Bosons at fillings 2/3, 2 and 6 of the lowest Landau level, with V₀ = 1, V₂ = 0.3, V₄ = 0.5 and V₆ = 0.5

Spinless bosons on the infinite plane are confined to the lowest Landau level, with ν particles per flux quantum. A pair with relative angular momentum m costs Vₘ, with V₀ = 1, V₂ = 0.3, V₄ = 0.5 and V₆ = 0.5, and all others zero. We bound e, the least energy per particle, in this projected model.

Bounds are rounded outwards: lower ones down, and upper ones (the trial states' energies) up. Gaps and percentages come from the printed numbers.

The guiding centres Rⱼ have a structure factor s = ⟨|Σⱼ exp(ik·Rⱼ)|²⟩/N ≥ 0, averaged over angles and without the mean density's peak. Write x = k² and [f] = ∫s f exp(−x/2) dx. A particle has on average aₘ = 2ν − 2(−1)ᵐ + [Lₘ] ≥ 0 partners of relative angular momentum m, with Laguerre's Lₘ(x). The statistics make aₘ = 0 for odd m. With U = L₀ + 0.3L₂ + 0.5L₄ + 0.5L₆ = 23/10 − (28/5)x + (27/5)x² − 2x³ + (1/3)x⁴ − (1/40)x⁵ + (1/1440)x⁶, e = ½ΣVₘaₘ = 2.3ν − 2.3 + [U]/2. Since s ≥ 0, any W ≤ U has [W] ≤ [U]. A certificate is a W whose moment the constraints bound from below. Interval arithmetic proves each inequality for all x > 0.

ν = 2/3.
W = −0.557L₁ − 0.15L₃ + 0.428L₄ − 0.028L₅ + 0.488L₆ = 0.181 − 3.493x + 9.158x²/2 − 11.042x³/6 + 7.608x⁴/24 − 2.9x⁵/120 + 0.488x⁶/720 ≤ U

x | 0.5 | 1 | 2 | 3.5 | 6.8 | 10 | 14.7
U | 0.620 | 0.409 | 1.278 | 1.267 | 2.939 | 14.08 | 146
W | −0.632 | −0.280 | 1.130 | 1.267 | 2.934 | 13.93 | 145

So [W] = 3.302 − 0.362ν + 0.428a₄ + 0.488a₆, and e ≥ −23/30 + 4591/3000 = 2291/3000.

ν = 2.
W = −0.02L₁ − 0.4L₃ − 0.27L₅ + 0.22L₆ = −0.47 + 1.25x − 0.6x²/2 − 1.3x³/6 + 1.95x⁴/24 − 1.05x⁵/120 + 0.22x⁶/720 ≤ U

x | 0.5 | 1 | 2 | 4 | 6.4 | 10 | 13.7
U | 0.620 | 0.409 | 1.278 | 0.878 | 1.883 | 14.08 | 65.05
W | 0.058 | 0.336 | 0.136 | −1.045 | 1.804 | 8.419 | 62.85

So [W] = 1.82 + 0.94ν + 0.22a₆, and e ≥ 2.3 + 1.85 = 4.15.

ν = 6.
W = −0.05L₁ − 0.37L₃ − 0.26L₅ + 0.18L₆ = −0.5 + 1.38x − 1.01x²/2 − 0.63x³/6 + 1.4x⁴/24 − 0.82x⁵/120 + 0.18x⁶/720 ≤ U

x | 0.5 | 1 | 2 | 4 | 6.2 | 13.3
U | 0.620 | 0.409 | 1.278 | 0.878 | 1.456 | 47.51
W | 0.054 | 0.322 | 0.131 | −0.820 | 1.412 | 46.73

So [W] = 1.72 + ν + 0.18a₆, and e ≥ 11.5 + 3.86 = 15.36.

From above, a condensate with one vortex in each cell of area 2π has e = νΣU(G²) exp(−G²/2), over all reciprocal vectors. The triangular lattice's first shells, of six each, have G² = 4π/√3 times 1, 3 and 4, where U = 4.426, 8339 and 92170. The table sums all shells, unrounded. Laughlin's 1/p state has aₘ = 0 for m < p, so its energy is at most the largest that the constraints then allow.

State | ν = 2/3 | ν = 2 | ν = 6
triangular vortex lattice | 2.82 | 8.45 | 25.34
square vortex lattice | 2.27 | 6.81 | 20.42
domains of Laughlin's 1/2 and a vortex lattice | 2.48 (lattice at ν = 3/4) | 7.47 (lattice at ν = 9/4) | –

Optimized lower bounds follow, first from the pair constraints up to a given m, and last with one group of them left out.

Constraints | ν = 2/3 | ν = 2 | ν = 6 | Time
m ≤ 6 | 0.76 | 4.22 | 15.44 | 0.03 s
m ≤ 7 | 0.76 | 4.22 | 15.44 | 0.03 s
m ≤ 11 | 0.91 | 4.89 | 17.03 | 0.04 s
m ≤ 15 | 0.96 | 4.93 | 17.09 | 0.06 s
m ≤ 19 | 0.96 | 4.99 | 17.19 | 0.07 s
m ≤ 19 without the statistics' zeros | 0 | 2.29 | 11.49 | –
m ≤ 19 without aₘ ≥ 0 | 0.41 | 4.42 | 16.46 | –

With gaps relative to the best trial energy:
At ν = 2/3, 0.96 ≤ e ≤ 2.27 (58%).
At ν = 2, 4.99 ≤ e ≤ 6.81 (27%).
At ν = 6, 17.19 ≤ e ≤ 20.42 (16%).

The first amplitudes at the relaxations' optima are uncertified, and 0 means under 0.0005.

m | 0 | 2 | 4 | 6
ν = 2/3: aₘ with pair constraints | 0.51 | 4.72 | 0 | 0
in the best trial state | 1.57 | 3.77 | 1.50 | 2.16
ν = 2: aₘ with pair constraints | 3.18 | 11.97 | 6.41 | 0
in the best trial state | 4.72 | 11.31 | 4.51 | 6.48
ν = 6: aₘ with pair constraints | 12.86 | 32.34 | 23.63 | 0
in the best trial state | 14.16 | 33.92 | 13.54 | 19.45